An off-centre donor in a parabolic well

The confinement has ω_z = 0.1. In effective atomic units and without spin, H = ½p² + 0.005(z − 2)² − 1/r. Enclose E, the lowest level with L_z = m = 0, in the 3D continuum.

Bounds, including intermediate ones, are rounded outwards (lower ones down, upper ones up), and each ε up to which W ≥ 0 is proved is rounded down. Gaps and percentages come from the printed numbers.

Expanded, H = H₀ − 1/r with H₀ = ½p² + 0.005z² − 0.02z + 0.02. Its spectrum in the sector starts at E₀ = 0.5·0.1 = 0.05.

Dropping the harmonic terms leaves the Coulomb level n = 1, so E ≥ −1/2. Giving 0.4985p² to the attraction puts its level n = 1 at −0.5/0.997. Then H₀ − 0.4985p² starts at 0.05·√0.003 ≥ 0.0027. Together, E ≥ −0.4989. From above, the trial function e^(−λr) with nℓ = 1s has ⟨H⟩ = 0.5λ² − λ + 0.02 + 0.005/λ², and λ = 1 gives E ≤ −0.475.

To prove E ≥ ε, show that H − ε has no negative eigenvalue. For a share t of the kinetic energy, write H − ε = [t(p² + λ²)/2 − 1/r] + W. The bracket is diagonal in the Sturmians, which are Coulomb functions with the common exponent λ and ⟨1/r⟩ = 1. Its entries are tλn − 1, with n = radial nodes + ℓ + 1, so only the first few are negative. If W ≥ 0, then W ≥ WP(PWP)⁻¹PW for any projector P (Aronszajn), and with P on a few Sturmians that leaves a finite matrix. For one function φ, with w = ⟨s, Wφ⟩ on each Sturmian s, the determinant changes sign, so that one negative eigenvalue is lifted, if ⟨φ, Wφ⟩ + Σw²/(tλn − 1) < 0. Sturmians left out of a table have w = 0.

Take t = 0.969, λ = 1 and ε = −0.4762. Then H₀ − 0.4845p² starts at 0.05·√0.031 ≥ 0.0088034. That is at least ε + tλ²/2 = 0.0083, so W ≥ 0. For the single Sturmian φ with nℓ = 1s,
  Wφ = [0.031/r − 0.0038 + 0.005z² − 0.02z]φ.
The table has each operator's element between s and φ at λ = 1. By scaling, w is their sum with the weights −0.0038, 0.005 and −0.02, plus 0.031 for s = φ.
s (nℓ) | overlap | z² | z | w | tλn − 1 | w²/(tλn − 1)
1s | 1 | 1 | 0 | 0.032200 | −0.031 | −0.033446
2s | −√2/2 | −3√2/2 | 0 | −0.0079196 | 0.938 | 6.69e-5
2p | 0 | 0 | √2 | −0.028284 | 0.938 | 8.5286e-4
3s | 0 | √3 | 0 | 0.0086603 | 1.907 | 3.93e-5
3p | 0 | 0 | −√2/2 | 0.014142 | 1.907 | 1.05e-4
3d | 0 | √6 | 0 | 0.012247 | 1.907 | 7.87e-5
4s | 0 | −1/2 | 0 | −0.0025000 | 2.876 | 2.17e-6
4d | 0 | −1 | 0 | −0.0050000 | 2.876 | 8.69e-6
The last column and ⟨φ, Wφ⟩ = 0.032200 add up to −9.2e-5 < 0. That lifts the bracket's only negative entry, so E ≥ −0.4762.

Now P takes all Sturmians with n ≤ N. The upper bound is Rayleigh–Ritz's in the same shells, with its own λ, and both are checked in interval arithmetic.
N | functions | λ | t | lower | upper | gap/binding | seconds, given λ
1 | 1 | 1 | 0.969 | −0.47612 | −0.47500 | 0.0021 | 0.01
2 | 3 | 0.95 | 0.99997 | −0.475954 | −0.475866 | 1.7e-4 | 0.01
3 | 6 | 1 | 0.969 | −0.47594315 | −0.4759355 | 1.5e-5 | 0.01
5 | 15 | 1 | 0.96 | −0.475942464 | −0.475942420 | 8.4e-8 | 0.01
The binding energy obeys 0.525942420 ≤ E₀ − E ≤ 0.525942464, and relative gaps use its lower end. The earlier lower bounds fall short of the best upper one by 4.6% (free atom), 4.4% (shared kinetic energy) and 0.049% (one-function projection).

Perturbation theory from −1/2 adds 0.025 at first order, and −8.958e-5 (ℓ = 0), −0.0009 (ℓ = 1) and −8.333e-5 (ℓ = 2) at second order. Its total, −0.476073, is below the best lower bound by 0.025% of the binding energy.

At N = 3 and λ = 1, a small t leaves more Sturmians with tλn < 1, and a large t makes W ≥ 0 fail sooner:
t | 1/(tλ) | W ≥ 0 is proved up to ε = | lower
0.1 | 10.0 | −0.0026 | none found
0.2 | 5.00 | −0.0553 | none found
0.5 | 2.00 | −0.2147 | −0.475959
0.969 | 1.03 | −0.4757 | −0.47594315
0.98 | 1.02 | −0.48293 | −0.48294

The best Ritz function's moments (uncertified), with the first trial's in brackets, are ⟨1/r⟩ ≈ 1.01 (1.00), ⟨x² + y²⟩ ≈ 1.98 (2.00), ⟨z²⟩ ≈ 0.961 (1.00) and ⟨z⟩ ≈ 0.0794 (0). The weights of ℓ = 0, 1 and 2 are 0.9982, 0.0017 and 7.3e-5.

Other levels, bounded the same way:
sector | level | lower | upper | level − E ≥ | ≤
m = 1 | 1 | −0.09344 | −0.09343 | 0.38250 | 0.38252
m = 2 | 1 | −0.01751 | −0.01750 | 0.45843 | 0.45845

The sector's lowest level of H + gz is concave in g, and its slope is the mean ⟨z⟩. So the chords between lower bounds at ±g and E ≤ −0.475942420 enclose that mean.
g | lower at g | lower at −g | mean ≥ | ≤
0.006 | −0.475538925 | −0.476492400 | 0.067 | 0.092
0.0006 | −0.475895574 | −0.475990817 | 0.0780 | 0.0807
0.00006 | −0.475937710 | −0.475947234 | 0.0785 | 0.0803